The low levels of Li₄H₂¹³⁺ as a piece of the square lattice

Nuclei 1–6, of charges 3, 3, 1, 1, 3, 3, are fixed in the xy plane at (0,0), (0,1), (1,0), (1,1), (2,0) and (2,1), in units of 0.5. An electron in ℝ³, at distances r₁, …, r₆ from them, has H = −½Δ − 3/r₁ − 3/r₂ − 1/r₃ − 1/r₄ − 3/r₅ − 3/r₆ in atomic units. Which levels lie below −11.52, and in what order?

Bounds are rounded outwards (lower ones down, upper ones up). Gaps come from the printed bounds.

The point group D₂h makes the sites within {1,2,5,6} and {3,4} equivalent. Its 8 symmetry sectors are named here by a function that belongs to each, about the centroid, (s) being the invariant one. The second level of (s) is called 2(s). One s orbital on each of the 6 sites spans 2×(s), (x), 2×(y) and (xy), and the 18 p orbitals span 3×(s), 3×(x), 3×(y), 2×(z), 3×(xy), (xz), 2×(yz) and (xyz).

The table gives the distances Rᵢⱼ and, from their unrounded values, the potential of the other charges Zⱼ and ⟨H⟩ (rounded up) in each nucleus's own 1s orbital.
site | to 1 | to 2 | to 3 | to 4 | to 5 | to 6 | Σ Zⱼ/Rᵢⱼ | 1s energy
1 | 0 | 0.5 | 0.5 | 0.707 | 1 | 1.12 | 15.1 | −18.4
3 | 0.5 | 0.707 | 0 | 0.5 | 0.5 | 0.707 | 22.5 | −11.7

By Birman–Schwinger, the levels below −(4.8)²/2 are as many as the eigenvalues above 4.8 of Σ ZᵢPᵢₙ/n, where Zᵢ is site i's charge and Pᵢₙ projects on its shell n of Sturmians (hydrogen orbitals with exponent 4.8) in the inner product of −½Δ + 11.52. Past shell N, replacing 1/n by 0 can only lower that count, and by 1/(N+1) only raise it. The larger count is finite once 14/(N+1) < 4.8, from N = 2 on. Interval arithmetic gives these numbers of levels in each sector, and of states in all:
N | (s) | (x) | (y) | (z) | (xy) | others | states | time
2 | 1–5 | 0–4 | 0–4 | 0–1 | 0–3 | 0–3 | 1–20 | 40 ms
3 | 1–2 | 1 | 1 | 0–1 | 0–1 | 0 | 3–6 | 60 ms
4 | 1–2 | 1 | 1 | 1 | 0–1 | 0 | 4–6 | 70 ms
6 | 2 | 1 | 1 | 1 | 1 | 0 | 6 | 0.1 s
So exactly 6 states, not counting spin, lie below −11.52.

Moving the exponent from 4.8 until a count changes encloses each level E.
level | N=4 (0.1 s) | N=8 (0.3 s) | N=15 (7.0 s) | functions | last gap/(−E)
1(s) | [−22.6, −21.2] | [−22.23, −22.11] | [−22.195, −22.174] | 1052 | 0.09%
2(s) | [−13.3, −10.0] | [−12.63, −12.45] | [−12.580, −12.555] | 1052 | 0.2%
1(x) | [−20.1, −17.3] | [−19.48, −19.24] | [−19.408, −19.367] | 988 | 0.2%
1(y) | [−16.1, −14.2] | [−15.50, −15.31] | [−15.448, −15.419] | 1052 | 0.2%
1(z) | [−12.94, −12.30] | [−12.831, −12.808] | [−12.8267, −12.8253] | 868 | 0.01%
1(xy) | [−14.1, −9.6] | [−12.75, −12.32] | [−12.627, −12.568] | 988 | 0.5%
Of 14 pairs of levels in different sectors, these columns order 11, 13 and 13. N = 15 proves 1(s) < 1(x) < 1(y) < 1(z) < (1(xy), 2(s), overlapping).

The counts are also what Lehmann's method needs. If (H−λ)(H+11.52) is negative on the span of m independent trial functions of a sector, the top m of its counted levels lie above λ. With Ritz's upper bounds, even-tempered s, p, d and f Gaussians of that symmetry give
1(s) in [−22.18702, −22.18690] and 2(s) in [−12.5715, −12.5702] (182 functions, 22 s);
1(xy) in [−12.60489, −12.60433] (139 functions, 20 s).
Taking the better of each pair of bounds, 1(s) < 1(x) < 1(y) < 1(z) < 1(xy) < 2(s).

The first excitation, to 1(x), costs between 2.77 and 2.83.

With all lengths times 2, N = 15 gives 1(s) in [−13.213, −13.143], 1(x) in [−12.840, −12.746], 1(y) in [−11.15, −11.02], 1(z) in [−8.4363, −8.4336], 1(xy) in [−10.86, −10.70] and 2(s) in [−9.926, −9.873]. So on the way 1(z) crosses 1(xy) and 1(z) crosses 2(s).